Building the Kantorovich potential of three electrons on 6 sites of a face-centred cubic lattice

A finite lattice model has three electrons, at most one per site. With coordinates in units of 1/√2, the sites are A (1,0,0), B (0,1,0), C (0,0,1), D (1,1,1), E (1,0,2), F (1,2,2). The Coulomb pair energy 60/r is rounded to w = 60, 42, 35, 30 at squared distances r² = 1, 2, 3, 4. The mean occupations are ρ = A 0.35, B 0.35, C 0.5, D 0.5, E 0.95, F 0.35. A plan is a mixture of configurations (lists of occupied sites) with these means, and V is the least mean repulsion of any plan. No quantum state with these occupations has less.

The pair energies are
   B  C  D  E  F
A 60 60 60 42 30
B    60 60 35 35
C       60 60 35
D          60 60
E             42

Given any potential u on the sites, call a configuration's repulsion minus its sum of u its net energy. If c is the lowest of the 20 net energies, averaging gives V ≥ c + Σ u_i ρ_i. Start from the Fermi–Amaldi potential, 2/3 of Σ_{j≠i} w_ij ρ_j, rounded: u = A 88, B 84, C 94, D 100, E 68, F 73. The lowest is ACF, with c = 125 − 88 − 94 − 73 = −130, so V ≥ −130 + 247.35 = 117.35.

If every lowest configuration has at most k electrons in a set S, but ρ(S) > k, raising u on S by δ gains δ(ρ(S) − k), until a fuller configuration ties. Each step scans many sets for an S with a large gain. It lists the configurations that are lowest, then one that ties with them soonest and its present net energy.
1. S = DE has ρ = 1.45 but gets none from ACF. AEF has 1 there, at 114 − 88 − 68 − 73 = −115, so δ = 15. Now u = (88, 84, 94, 115, 83, 73), c = −130, V ≥ 139.1.
2. S = CE has ρ = 1.45 but gets 1 from ACF, AEF. CEF has 2 there, at 137 − 94 − 83 − 73 = −113, so δ = 17. Now u = (88, 84, 111, 115, 100, 73), c = −147, V ≥ 146.75.
3. S = ABCE has ρ = 2.15 but gets 2 from ACF, AEF, CEF. BCE has 3 there, at 155 − 84 − 111 − 100 = −140, so δ = 7. Now u = (95, 91, 118, 115, 107, 73), c = −161, V ≥ 147.8.
4. S = ABD has ρ = 1.2 but gets at most 1 from ACF, AEF, BCE, CEF. BDE has 2 there, at 155 − 91 − 115 − 107 = −158, so δ = 3. Now u = (98, 94, 118, 118, 107, 73), c = −164, V ≥ 148.4.
5. S = ACDE has ρ = 2.3 but gets 2 from ACF, AEF, BCE, BDE. CDE has 3 there, at 180 − 118 − 118 − 107 = −163, so δ = 1. Now u = (99, 94, 119, 119, 108, 73), c = −166, V ≥ 148.7.

The lowest configurations can now be mixed into ρ, and such a plan attains the bound:
probability | configuration | repulsion | sum of u
0.3 | AEF | 42 + 30 + 42 = 114 | 280
0.3 | CDE | 60 + 60 + 60 = 180 | 346
0.2 | BDE | 60 + 35 + 60 = 155 | 321
0.15 | BCE | 60 + 35 + 60 = 155 | 321
0.05 | ACF | 60 + 30 + 35 = 125 | 291
Hence V = 0.3·114 + 0.3·180 + 0.2·155 + 0.15·155 + 0.05·125 = 148.7, which is 36.81 below the mean field, Σ_{i<j} w_ij ρ_i ρ_j ≈ 185.51. Relative to that 36.81, the gap was 85% initially, 26% after step 1, 2.4% after step 3 and 0.81% after step 4.

An error in the potential leaves the bound valid, at this price:
change | a lowest configuration | change in c | change in Σ u_i ρ_i | loss
u_E + 5 | AEF | −5 | 4.75 | 0.25
u_E − 5 | ACF | 0 | −4.75 | 4.75
u_C + 5 | ACF | −5 | 2.5 | 2.5
u_C − 5 | AEF | 0 | −2.5 | 2.5
u_D + 5 | BDE | −5 | 2.5 | 2.5
u_D − 5 | ACF | 0 | −2.5 | 2.5
u_A + 5 | ACF | −5 | 1.75 | 3.25
u_A − 5 | BCE | 0 | −1.75 | 1.75